A particle in a convex heptagon

The vertices are A(0, 0), B(3, 0), C(9, 2), D(8, 4), E(6, 5), F(1, 2) and G(0, 1). Bound the lowest eigenvalue λ of the continuum −∇² with hard walls.

Bounds are rounded outwards (lower ones down, upper ones up), and mean energies are rounded up. Gaps and errors come from the printed bounds.

Each side has a linear function d that vanishes on it, and a point's distance from it is d/|∇d|.

side | function | length | value at (6, 3) | length/distance
AB | d₁ = y | 3 | 3 | 1
BC | d₂ = 3y + 3 − x | 2√10 | 6 | 10/3
CD | d₃ = 20 − 2x − y | √5 | 5 | 1
DE | d₄ = 16 − x − 2y | √5 | 4 | 5/4
EF | d₅ = 3x + 7 − 5y | √34 | 10 | 17/5
FG | d₆ = x + 1 − y | √2 | 4 | 1/2
GA | d₇ = x | 1 | 6 | 1/6

The area is S = 25, the perimeter P = 22.042, and the last column adds up to Q = 10.650. As 11d₂ + 4d₄ + 5d₅ = 132, the inradius is R ≤ 132/(11√10 + 4√5 + 5√34) ≤ 1.812. With j = 2.4048255… the first zero of J₀, the classical inequalities for convex regions give:

name | inequality | bound
Hersch | λ ≥ (π/2R)² | 0.7514
Makai | λ ≥ (πP/4S)² | 0.4795
Faber–Krahn | λ ≥ πj²/S | 0.7267
Pólya–Szegő | λ ≤ j²Q/2S | 1.232
Pólya | λ ≤ (πP/2S)² | 1.919

Next, |∇ψ|² = (1/10)(∂xψ − 3∂yψ)² + (1/10)(3∂xψ + ∂yψ)². The longest chords in these directions are (6/5)×(1, −3) (between E and (36/5, 7/5)) and (20/7)×(3, 1) (between A and (60/7, 20/7)). On a chord t×v, the squared derivative along v costs at least π²/t², so λ ≥ π²(5/72 + 49/4000) ≥ 0.8062.

Barta's bound is the infimum of −∇²φ/φ for a positive φ. With φ = d₂ d₃^0.9 d₄^0.1 d₅^0.9 d₆^0.1 d₇^0.7 that ratio is

0.45/d₃² + 0.45/d₄² + 3.06/d₅² + 0.18/d₆² + 0.21/d₇² + 1.8/(d₂d₃) + 1/(d₂d₄) + 32.4/(d₂d₅) + 0.8/(d₂d₆) + 1.4/(d₂d₇) − 0.72/(d₃d₄) + 1.62/(d₃d₅) + 0.18/(d₃d₆) + 2.52/(d₃d₇) − 1.26/(d₄d₅) − 0.02/(d₄d₆) + 0.14/(d₄d₇) − 1.44/(d₅d₆) − 3.78/(d₅d₇) − 0.14/(d₆d₇).

Exact Bernstein coefficients on 31 triangles show it to be at least 0.758. At (5.8, 3.1), where d = (3.1, 6.5, 5.3, 4, 8.9, 3.7, 5.8), it is 0.7607. This bound is at least as good as Hersch's.

Crouzeix–Raviart elements prove λ₂ ≥ 1.69, so Temple's bound is mean − variance/(1.69 − mean). The trial states are d₁d₂d₃d₄d₅d₆d₇ times a polynomial. The mean energy and variance below belong to the polynomial that is best for Temple, and Rayleigh's upper bound has its own.

degree | terms | mean | variance | Temple | Rayleigh | gap/Rayleigh | time
0 | 1 | 1.225 | 0.744 | no bound | 1.225 | – | 8 ms
1 | 3 | 1.1752 | 0.569 | 0.069 | 1.150 | 94% | 10 ms
2 | 6 | 1.142 | 0.3015 | 0.591 | 1.112 | 47% | 10 ms
4 | 15 | 1.139 | 0.174 | 0.823 | 1.101 | 25% | 20 ms
6 | 28 | 1.1314 | 0.116 | 0.923 | 1.098 | 16% | 40 ms
8 | 45 | 1.1283 | 0.0931 | 0.962 | 1.09642 | 12% | 50 ms

Lehmann–Goerisch with 971 quintic finite-element functions gives 1.095569 ≤ λ ≤ 1.095570. Measured from the latter, Temple's error at degree 8 is about 160 times Rayleigh's. At F, with 166.0°, ψ grows as r^1.08, but these polynomials as r².